Delsarte–Yudin and Cohn–Woo three-point bounds for 23 particles on the sphere S² with the long-range repulsion −r

N = 23 classical particles lie on the unit sphere in ℝ³, and r is the chord between two. The energy E sums −r over all 253 pairs, and E₀ is its minimum.

Bounds are rounded outwards (lower ones down, upper ones up). The percentages that pairs and triples leave or close come from the printed bounds.

With t = x·y = 1 − r²/2, a pair has f(t) = −(2 − 2t)^(1/2). The zonal polynomials of S² are P₁ = t, P₂ = (3t² − 1)/2, P₃ = (5t³ − 3t)/2, P₄ = (35t⁴ − 30t² + 3)/8, P₅ = (63t⁵ − 70t³ + 15t)/8, P₆ = (231t⁶ − 315t⁴ + 105t² − 5)/16, … By the addition theorem, each structure factor S_k = 1 + (2/23) Σ_pairs P_k(t) is a sum of squares. For h = Σ c_k P_k,
E = 264.5 c₀ − 11.5 h(1) + Σ_pairs (f − h) + 11.5 Σ_(k≥1) c_k S_k,
so E₀ ≥ 264.5 c₀ − 11.5 h(1) if h ≤ f and c₁, c₂, … ≥ 0.

Where should h touch f? The uniform moments are ⟨t^j⟩ = 0, 1/3, 0, 1/5, 0, 1/7, 0, 1/9, … If S₁ to S_m vanished, a particle's 22 partners would have Σ t^j = 23⟨t^j⟩ − 1 = −1, 20/3, −1, 18/5, −1, 16/7, −1, 14/9, … up to j = m. Rule m, the Gauss or Radau quadrature for these sums, puts w partners at each root t of a polynomial. As f's derivatives are nonnegative, its Hermite interpolant there is an h ≤ f. Each has c_k ≥ 0, and proves E₀ ≥ 11.5 Σ w f. The last column is the rule's own 1 + Σ w P_(m+1)(t), which no real configuration can make negative. All entries are calculated from the unrounded t and w.
m | polynomial | t (w) | f(t) | lower bound | S_(m+1)
1 | 22t + 1 | −1/22 (22) | −1.446 | −365.9 | −9.9
2 | (t + 1)(63t − 17) | −1 (5.46), 0.270 (16.54) | −2.000, −1.208 | −355.46 | −10
3 | 57t² + 6t − 17 | −0.601 (10.86), 0.496 (11.14) | −1.790, −1.004 | −352.09 | −6.6
4 | (t + 1)(85t² − 22t − 17) | −1 (2.39), −0.336 (11.05), 0.595 (8.57) | −2.000, −1.635, −0.9000 | −351.206 | −6.3
5 | 70t³ + 15t² − 36t − 3 | −0.794 (5.84), −0.082 (9.48), 0.661 (6.67) | −1.894, −1.471, −0.8230 | −350.845 | −3.8
6 | (t + 1)(385t³ − 45t² − 165t + 9) | −1 (1.26), −0.627 (6.69), 0.054 (8.25), 0.689 (5.81) | −2.000, −1.804, −1.375, −0.7882 | −350.7481 | −2.2
7 | 245t⁴ + 140t³ − 150t² − 60t + 9 | −0.899 (2.96), −0.491 (6.21), 0.119 (7.35), 0.699 (5.48) | −1.949, −1.727, −1.327, −0.7762 | −350.7271 | 1.9
At m = 8, the rule has a root outside (−1, 1). Rule 7 has S₉ = 7.0, S₁₀ = −0.90, S₁₁ = −1.7, S₁₂ = 1.4, S₁₃ = −0.024. Imposing S_k ≥ 0 up to k = 24 gives −350.7230.

For an explicit h of degree 5, round the nodes to −0.8, −0.8, −0.1, −0.1, 0.7, 0.7 (doubled where h is tangent). Calculated unrounded and shown to 5 decimals, f's divided differences are
order 0: −1.89737, −1.89737, −1.48324, −1.48324, −0.7746, −0.7746
order 1: 0.52705, 0.59161, 0.6742, 0.8858, 1.29099
order 2: 0.09223, 0.11799, 0.2645, 0.50649
order 3: 0.03679, 0.09768, 0.30248
order 4: 0.04059, 0.13653
order 5: 0.06396
h = −1.89737 + 0.52705(t + 0.8) + 0.09223(t + 0.8)² + 0.03679(t + 0.8)²(t + 0.1) + 0.04059(t + 0.8)²(t + 0.1)² + 0.06396(t + 0.8)²(t + 0.1)²(t − 0.7)
= −1.41437 + 0.70386t + 0.15993t² + 0.09131t³ + 0.11095t⁴ + 0.06396t⁵
= −1.33887 + 0.78606 P₁ + 0.17002 P₂ + 0.06495 P₃ + 0.02536 P₄ + 0.00812 P₅.
Here f − h = (t + 0.8)²(t + 0.1)²(t − 0.7)² f⁽⁶⁾(ξ)/720 ≥ 0, h(1) = −0.28436 and E₀ ≥ −350.87.

Could real particles follow rule 7? Call its shells A, B, C, D. The polynomials ℓ_a = Σ ℓ_ak P_k that are 1 on shell a and 0 on the others are 0.1028 − 0.4247 P₁ + 0.3287 P₂ − 0.6022 P₃, 0.344 − 0.1754 P₁ + 0.1821 P₂ + 1.3508 P₃, 0.2164 − 0.1949 P₁ − 1.2799 P₂ − 1.1119 P₃, 0.3368 + 0.795 P₁ + 0.7691 P₂ + 0.3633 P₃. Sums of their products would be uniform averages, so a pair in shell c, at t, would carry 23 Σ ℓ_ak ℓ_bk P_k(t)/n_k − ℓ_a(1)δ_bc − ℓ_b(1)δ_ac triangles with the other sides a and b, where n_k = 1, 3, 5, 7 counts harmonics. The table uses the unrounded t and ℓ, and takes each triangle on one of its sides.
ab on c | Gram determinant | count
AA on A | −2.876 | −0.012
AB on A | −1.649 | 0.044
AC on A | −0.437 | −0.094
AD on A | 0.025 | 2.023
BB on A | −0.722 | −0.184
BC on A | 0.042 | 3.02
BD on A | 0.079 | 3.331
CC on A | 0.138 | 4.282
CD on A | −0.46 | 0.141
DD on A | −1.662 | −0.012
BB on B | 0.042 | 1.824
BC on B | 0.562 | 1.928
BD on B | 0.367 | 1.546
CC on B | 0.717 | 1.677
CD on B | 0.175 | 2.304
DD on B | −0.696 | 0.045
CC on C | 0.961 | 1.536
CD on C | 0.503 | 1.67
DD on C | 0.126 | 1.808
DD on D | 0.218 | 2.013
The count is negative for AA on A, AC on A, BB on A and DD on A. The count is positive, although a negative determinant forbids the triangle, for AB on A, CD on A and DD on B.

For three distinct particles x, y, z let u = x·y, v = x·z, p = y·z − uv and q = (1 − u²)(1 − v²). The zonal polynomials of the azimuths about x become Q₀ = 1, Q₁ = p, Q₂ = 2p² − q, Q₃ = 4p³ − 3pq, Q₄ = 8p⁴ − 8p²q + q², Q₅ = 16p⁵ − 20p³q + 5pq², … Averaged over triples, M_k[i, j] = 21⟨u^i v^j Q_k⟩ + ⟨u^(i+j) (1 − u²)^k⟩ is positive semidefinite, by the same addition theorem, and the Gram determinant requires q ≥ p². A semidefinite program adds this up to total degree D, and interval arithmetic verifies its bound.
D | moments | nearest shells t (w) with w > 0.06, uncertified | lower bound | seconds
14 | 146 | …, −0.11 (0.3), −0.003 (3.7), 0.21 (4), 0.7 (5.2), 0.73 (0.1) | no gain | 3.1
16 | 203 | …, −0.03 (3.1), 0.18 (4.6), 0.45 (0.2), 0.69 (4.6), 0.74 (0.7) | −350.7203 | 11

The best of 1000 numerical descents has, numerically, the point group D3, 5 kinds of site (6 + 6 + 6 + 3 + 2) and the Delaunay coordinations 5 (×12), 6 (×11), with t from −1 to 0.751. Its verified energy gives −350.7203 ≤ E₀ ≤ −350.7030. Random positions average −337.33, so the correlation energy (the amount that the upper bound saves) is 13.37. Pairs alone leave 0.15% of the correlation energy. Triples close 0% of that at D = 14 and 13.5% at D = 16, leaving 0.13%.

At D = 16 the gain over pairs (uncertified) falls to 92% without q ≥ p², 91% without M₀, 16% without M₁, 32% without M₂, 28% without M₃, 90% without M₄ and 87% without M₅. These tests don't cover the other constraints. S₁ to S₁₀ are 0, 0, 0, 0.00019, 0, 0.0061, 0, 2.9, 4.6, 0 in the relaxed optimum (where 0 means under 10⁻⁴) and 0, 8.0×10⁻⁵, 0.00072, 0.0079, 0.0066, 0.040, 0.19, 3.3, 3.0, 0.75 in the trial. On the trial, the certificate's slack comes from penalized triangles (54%), M₂ (11%), the S_k (8%), M₀ (7%), M₁ (6%) and smaller terms (14%). No pair's slack can exceed the gap, so interval bounds on it show that a ground state has every r ≥ 0.25.